NH₃⁹⁺ as a chain with a short middle bond: a two-sided bound from Temple's inequality, with the next level bounded by Sturmians

An electron moves around these fixed nuclei, with positions (x, y, z) in bohr:
  1: charge 7 at (0, 0, −0.003)
  2: charge 1 at (0, 0, 0.205)
  3: charge 1 at (0, 0, 0.365)
  4: charge 1 at (0, 0, 0.573)
E is the ground-state energy. In atomic units, without the constant repulsion between the nuclei, H = −∇²/2 + V, where V is the sum over the nuclei of −(charge)/(distance from the nucleus). Write Δ for ∇².
A variational calculation with many Gaussians gives E ≈ −33.457 (computed). It guides the search, but the proof does not rely on it. The task is to bound E from both sides, without a basis set. Proved bounds are rounded outwards at each step, and the window comes from the printed bounds.

Let E₁ be the next level among states that are even in x and y, as the lowest one is. On these states (H − E)(H − E₁) ≥ 0, as no level lies between. For a trial state with mean ⟨H⟩ < E₁ and variance σ² = ⟨H²⟩ − ⟨H⟩², that gives
  ⟨H⟩ − σ²/(E₁ − ⟨H⟩) ≤ E ≤ ⟨H⟩ (Temple's inequality).
E₁ may be replaced by a proved lower bound that is still above ⟨H⟩, but not by a variational estimate, which is too high. So first bound E₁ from below.

Let T = (k² − ∇²)/2. By the Birman–Schwinger principle, H has as many levels below −k²/2 as −kT⁻¹V has eigenvalues above k. For one nucleus of charge Z, that operator's eigenvalues are Z/n, and its eigenfunctions are the Sturmians of shell n, which are hydrogen-like orbitals that all have the exponent k. Keep the shells n ≤ N on each nucleus, and raise its other eigenvalues to Z/(N + 1). In the inner product ⟨f|T|g⟩, that gives
  −kT⁻¹V ≤ C + F,
where the number C is the sum of Z/(N + 1) over the nuclei, and F is the sum of Z(1/n − 1/(N + 1)) times the projection on each shell that is kept. F has finite rank, so its eigenvalues are those of a small matrix of the Sturmians' overlaps. These are polynomials times exponentials, such as (1 + kR) exp(−kR) for two 1s Sturmians a distance R apart. If C plus F's second largest eigenvalue on these states is at most k, then E₁ ≥ −k²/2. Here are the smallest such k, rounded up, as shells are added:
  N | size of the matrix | C | k | F's two largest eigenvalues | −k²/2, rounded down
  1 | 4 | 5.000 | 5.84 | 3.857, 0.834 | −17.1
  2 | 12 | 3.333 | 5.4 | 5.390, 2.063 | −14.6
One more step, not shown, raises the bound by less than 5% of its distance from the computed E, so it is not kept. At k = 5.4, the condition was verified in interval arithmetic, which proves E₁ ≥ −14.6.

Terms that are alike share a coefficient, and are written as sums:
  Σ is over all the nuclei
  Σ_A is over nucleus 1
  Σ_B is over nucleus 2
  Σ_C is over nucleus 3
  Σ_D is over nucleus 4
  Σ_K is over the pair (2, 3), 0.16 apart
  Σ_L is over the pair (1, 2), 0.21 apart
  Σ_M is over the pair (3, 4), 0.21 apart
Inside a sum, a is the electron's distance from the first nucleus and b from the second. So |∇a| = 1 and Δa = 2/a, and c = ∇a·∇b is the cosine of the angle between the directions to the two nuclei. Also r² = x² + y² + z².

Now take ψ = P, with P a combination of Slater-like functions, so that Hψ = VP − ΔP/2. The variance is the mean square of Hψ/ψ − ⟨H⟩, the deviation of the local energy. The tables of regions show where that is large, but do not steer the search. Each round scans a fixed list of functions, with exponents and constants sized from the variational calculation, skipping any that are nearly combinations of those in use. Of the candidates that do not raise ⟨H⟩ too far, it keeps the one that gives the least σ². The others shown are sampled afterwards, favouring a low σ² or ⟨H⟩ but leaving out near-ties with the one kept. These rounds are only computed, and the last state is then treated rigorously.

Using the computed E, draw an exponent at random near 0.9√(−2E), and round it. Start with equal orbitals on all the nuclei, P = Σ(exp(−7a)).
Then ⟨H⟩ ≈ −22.7 and σ² ≈ 540. Temple's correction is about 540/8.1 ≈ 67.

Round 1. The variance comes from these regions:
  region | probability | share of σ² | mean deviation there
  within 0.05 of nucleus 1 | 1% | 7% | −70
  within 0.05 of nucleus 2 | 1% | 15% | 60
  within 0.05 of nucleus 3 | 1% | 19% | 80
  within 0.05 of nucleus 4 | 1% | 23% | 110
  in between | 80% | 35% | −1
  over 0.3 from every nucleus | 16% | 1% | −6
Some of the candidates have these Laplacians:
  f = Σ_L((a − b) exp(−7a)), Δf = Σ_L((2/a − 2/b − 28 + 14b/a + 49a − 49b + 14c) exp(−7a)).
  f = Σ_M(exp(−7a − 3.5b)), Δf = Σ_M((−14/a − 7/b + 61.25 + 49c) exp(−7a − 3.5b)).
  f = Σ_A(exp(−7a)), Δf = Σ_A((49 − 14/a) exp(−7a)).
  f = Σ_L(b exp(−7a)), Δf = Σ_L((2/b − 14b/a + 49b − 14c) exp(−7a)).
  f = Σ_D(exp(−20a)), Δf = Σ_D((400 − 40/a) exp(−20a)).
With the coefficients that minimize σ² for each of the 90 candidates, the results include:
  function | its coefficient | ⟨H⟩ | σ²
  Σ_L((a − b) exp(−7a)) | −3.6 | −24.70 | 500
  Σ_M(exp(−7a − 3.5b)) | −1.3 | −25.19 | 458
  Σ_A(exp(−7a)) | 40 | −33.18 | 11.5
  Σ_L(b exp(−7a)) | 24 | −28.36 | 216
  Σ_D(exp(−20a)) | −0.40 | −23.23 | 426
Keep Σ_A(exp(−7a)). Rounded, P = Σ(exp(−7a)) + 40 Σ_A(exp(−7a)).
Then ⟨H⟩ ≈ −33.18 and σ² ≈ 11. Temple's correction is about 11/19 ≈ 0.58.

Round 2. The variance comes from these regions:
  region | probability | share of σ² | mean deviation there
  within 0.05 of nucleus 1 | 3% | 2% | −2.5
  within 0.05 of nucleus 2 | under 0.5% | 11% | −17
  within 0.05 of nucleus 3 | under 0.5% | 1% | 4
  within 0.05 of nucleus 4 | under 0.5% | 5% | 60
  in between | 80% | 63% | −0.5
  over 0.3 from every nucleus | 17% | 18% | 3.2
Some of the candidates have these Laplacians:
  f = Σ_C(exp(−7a)/(0.5 + a)), Δf = Σ_C((−14/(a(0.5 + a)) + 49/(0.5 + a) − 2/(a(0.5 + a)²) + 14/(0.5 + a)² + 2/(0.5 + a)³) exp(−7a)).
  f = z exp(−10√(0.03 + r²)), Δf = (100r²z/(0.03 + r²) + 10r²z/((0.03 + r²)√(0.03 + r²)) − 50z/√(0.03 + r²)) exp(−10√(0.03 + r²)).
  f = Σ_D(a exp(−10a)), Δf = Σ_D((2/a − 40 + 100a) exp(−10a)).
  f = Σ_D(a² exp(−10a)), Δf = Σ_D((6 − 60a + 100a²) exp(−10a)).
With the coefficients that minimize σ² for each of the 89 candidates, the results include:
  function | its coefficient | ⟨H⟩ | σ²
  Σ_C(exp(−7a)/(0.5 + a)) | no gain (meaning under about 1%)
  Σ_L(b exp(−7a)) | −29 | −33.421 | 2.61
  z exp(−10√(0.03 + r²)) | 95 | −33.343 | 6.14
  Σ_D(a exp(−10a)) | no gain
  Σ_D(a² exp(−10a)) | no gain
Keep Σ_L(b exp(−7a)). Rounded, P = Σ(exp(−7a)) + 54 Σ_A(exp(−7a)) − 30 Σ_L(b exp(−7a)).
Then ⟨H⟩ ≈ −33.42 and σ² ≈ 2.6. Temple's correction is about 2.6/19 ≈ 0.14.

Round 3. The variance comes from these regions:
  region | probability | share of σ² | mean deviation there
  within 0.05 of nucleus 1 | 4% | 6% | 0.5
  within 0.05 of nucleus 2 | under 0.5% | 3% | −4.2
  within 0.05 of nucleus 3 | under 0.5% | 1% | −1
  within 0.05 of nucleus 4 | under 0.5% | 18% | 60
  in between | 83% | 70% | −0.1
  over 0.3 from every nucleus | 13% | 2% | 0.4
Some of the candidates have these Laplacians:
  f = Σ_M(exp(−7b)/(0.5 + a)), Δf = Σ_M((−14/(b(0.5 + a)) + 49/(0.5 + a) − 2/(a(0.5 + a)²) + 14c/(0.5 + a)² + 2/(0.5 + a)³) exp(−7b)).
  f = Σ_B(exp(−7a)), Δf = Σ_B((49 − 14/a) exp(−7a)).
  f = Σ_C(exp(−20a)), Δf = Σ_C((400 − 40/a) exp(−20a)).
  f = Σ_K(exp(−3.5a − 3.5b)), Δf = Σ_K((−7/a − 7/b + 24.5(1 + c)) exp(−3.5a − 3.5b)).
  f = Σ_K(b exp(−7a)), Δf = Σ_K((2/b − 14b/a + 49b − 14c) exp(−7a)).
With the coefficients that minimize σ² for each of the 88 candidates, the results include:
  function | its coefficient | ⟨H⟩ | σ²
  Σ_M(exp(−7b)/(0.5 + a)) | −0.62 | −33.440 | 1.35
  Σ_B(exp(−7a)) | 1.9 | −33.430 | 1.73
  Σ_C(exp(−20a)) | no gain
  Σ_K(exp(−3.5a − 3.5b)) | 21 | −33.451 | 0.851
  Σ_K(b exp(−7a)) | 1.8 | −33.423 | 2.50
Keep Σ_K(exp(−3.5a − 3.5b)). Rounded, P = Σ(exp(−7a)) + 330 Σ_A(exp(−7a)) − 180 Σ_L(b exp(−7a)) + 20 Σ_K(exp(−3.5a − 3.5b)).
Then ⟨H⟩ ≈ −33.450 and σ² ≈ 0.86. Temple's correction is about 0.86/19 ≈ 0.045.

Round 4. The variance comes from these regions:
  region | probability | share of σ² | mean deviation there
  within 0.05 of nucleus 1 | 3% | 20% | −0.3
  within 0.05 of nucleus 2 | 1% | 2% | −1.8
  within 0.05 of nucleus 3 | under 0.5% | 8% | 7
  over 0.3 from every nucleus | 13% | 5% | 0.5
  elsewhere | 83% | 65% | −0.1
Some of the candidates have these Laplacians:
  f = Σ_K(exp(−3.5a − 7b)), Δf = Σ_K((−7/a − 14/b + 61.25 + 49c) exp(−3.5a − 7b)).
  f = Σ_K(exp(−1.4a − 5.6b)), Δf = Σ_K((−2.8/a − 11.2/b + 1.96(17 + 8c)) exp(−1.4a − 5.6b)).
  f = Σ_K(exp(−10a − 10b)), Δf = Σ_K((−20/a − 20/b + 200 + 200c) exp(−10a − 10b)).
  f = z² exp(−10√(0.03 + r²)), Δf = (2 + 100r²z²/(0.03 + r²) + 10r²z²/((0.03 + r²)√(0.03 + r²)) − 70z²/√(0.03 + r²)) exp(−10√(0.03 + r²)).
  f = Σ_L(ab exp(−10a − 10b)), Δf = Σ_L((2a/b + 2b/a − 20a(2 + c) − 20b(2 + c) + 2c + 200ab(1 + c)) exp(−10a − 10b)).
With the coefficients that minimize σ² for each of the 87 candidates, the results include:
  function | its coefficient | ⟨H⟩ | σ²
  Σ_K(exp(−3.5a − 7b)) | −7.2 | −33.452 | 0.664
  Σ_K(exp(−1.4a − 5.6b)) | −4.8 | −33.451 | 0.698
  Σ_K(exp(−10a − 10b)) | −6.7 | −33.453 | 0.744
  z² exp(−10√(0.03 + r²)) | 240 | −33.450 | 0.797
  Σ_L(ab exp(−10a − 10b)) | −160 | −33.450 | 0.842
Keep Σ_K(exp(−3.5a − 7b)). Rounded, P = Σ(exp(−7a)) + 310 Σ_A(exp(−7a)) − 170 Σ_L(b exp(−7a)) + 26 Σ_K(exp(−3.5a − 3.5b)) − 7 Σ_K(exp(−3.5a − 7b)).
Then ⟨H⟩ ≈ −33.453 and σ² ≈ 0.67. Temple's correction is about 0.67/19 ≈ 0.035.

Round 5. The variance comes from these regions:
  region | probability | share of σ² | mean deviation there
  within 0.05 of nucleus 1 | 3% | 35% | −0.9
  within 0.05 of nucleus 2 | 1% | 1% | −0.2
  over 0.3 from every nucleus | 13% | 8% | 0.5
  elsewhere | 83% | 56% | within ±0.05
Some of the candidates have these Laplacians:
  f = Σ_K(b² exp(−7a)), Δf = Σ_K((6 − 14b²/a + 49b² − 28bc) exp(−7a)).
  f = Σ_K((b − a) exp(−7b)), Δf = Σ_K((−2/a + 2/b − 28 + 14a/b − 49a + 49b + 14c) exp(−7b)).
  f = Σ_A(exp(−20a)), Δf = Σ_A((400 − 40/a) exp(−20a)).
  f = Σ_L((a² − b²) exp(−10a)), Δf = Σ_L((−60a + 20b²/a + 100a² − 100b² + 40bc) exp(−10a)).
  f = Σ_L(ab exp(−3.5a − 3.5b)), Δf = Σ_L((2a/b + 2b/a − 7a(2 + c) − 7b(2 + c) + 2c + 24.5ab(1 + c)) exp(−3.5a − 3.5b)).
With the coefficients that minimize σ² for each of the 86 candidates, the results include:
  function | its coefficient | ⟨H⟩ | σ²
  Σ_K(b² exp(−7a)) | −29 | −33.454 | 0.557
  Σ_K((b − a) exp(−7b)) | no gain
  Σ_A(exp(−20a)) | 2.0 | −33.452 | 0.509
  Σ_L((a² − b²) exp(−10a)) | −120 | −33.453 | 0.409
  Σ_L(ab exp(−3.5a − 3.5b)) | −68 | −33.453 | 0.487
Keep Σ_L((a² − b²) exp(−10a)). Rounded, P = Σ(exp(−7a)) + 340 Σ_A(exp(−7a)) − 200 Σ_L(b exp(−7a)) + 32 Σ_K(exp(−3.5a − 3.5b)) − 10 Σ_K(exp(−3.5a − 7b)) − 100 Σ_L((a² − b²) exp(−10a)).
Then ⟨H⟩ ≈ −33.454 and σ² ≈ 0.42. Temple's correction is about 0.42/19 ≈ 0.022.

Round 6. The variance comes from these regions:
  region | probability | share of σ² | mean deviation there
  within 0.05 of nucleus 1 | 3% | 17% | −0.1
  within 0.05 of nucleus 2 | 1% | 8% | 1.2
  within 0.05 of nucleus 3 | under 0.5% | 2% | −0.6
  within 0.05 of nucleus 4 | under 0.5% | 1% | −7
  in between | 83% | 66% | within ±0.05
  over 0.3 from every nucleus | 13% | 6% | 0.28
Some of the candidates have these Laplacians:
  f = Σ_M(exp(−5.6a − 1.4b)), Δf = Σ_M((−11.2/a − 2.8/b + 1.96(17 + 8c)) exp(−5.6a − 1.4b)).
  f = Σ_M((b² − a²) exp(−20b)), Δf = Σ_M((40a²/b − 120b − 400a² + 80ac + 400b²) exp(−20b)).
  f = Σ_B(exp(−10a)), Δf = Σ_B((100 − 20/a) exp(−10a)).
  f = Σ_L(exp(−10a − 10b)), Δf = Σ_L((−20/a − 20/b + 200 + 200c) exp(−10a − 10b)).
With the coefficients that minimize σ² for each of the 85 candidates, the results include:
  function | its coefficient | ⟨H⟩ | σ²
  Σ_M(exp(−5.6a − 1.4b)) | no gain
  Σ_M((b² − a²) exp(−20b)) | −9.8 | −33.4532 | 0.404
  Σ_B(exp(−10a)) | −1.3 | −33.4530 | 0.380
  Σ_L(exp(−10a − 10b)) | −10 | −33.4538 | 0.317
  z exp(−10√(0.03 + r²)) | 150 | −33.4541 | 0.205
  Σ_K((b − a) exp(−7b)) | −4.2 | −33.4529 | 0.402
Keep z exp(−10√(0.03 + r²)). Rounded, P = Σ(exp(−7a)) + 270 Σ_A(exp(−7a)) − 150 Σ_L(b exp(−7a)) + 24 Σ_K(exp(−3.5a − 3.5b)) − 7 Σ_K(exp(−3.5a − 7b)) − 140 Σ_L((a² − b²) exp(−10a)) + 150z exp(−10√(0.03 + r²)).
Then ⟨H⟩ ≈ −33.454 and σ² ≈ 0.21. Temple's correction is about 0.21/19 ≈ 0.011.
One more round still finds a gain, but only six rounds were planned, so stop here.

For the last state kept, integration with interval arithmetic on boxes, with separate bounds at the nuclei and far away, gives −33.4549 ≤ ⟨H⟩ ≤ −33.4538 and σ² ≤ 0.212. Temple's correction is at most 0.212/18.8 ≤ 0.0113, which proves −33.4662 ≤ E ≤ −33.4538, a window of 0.012.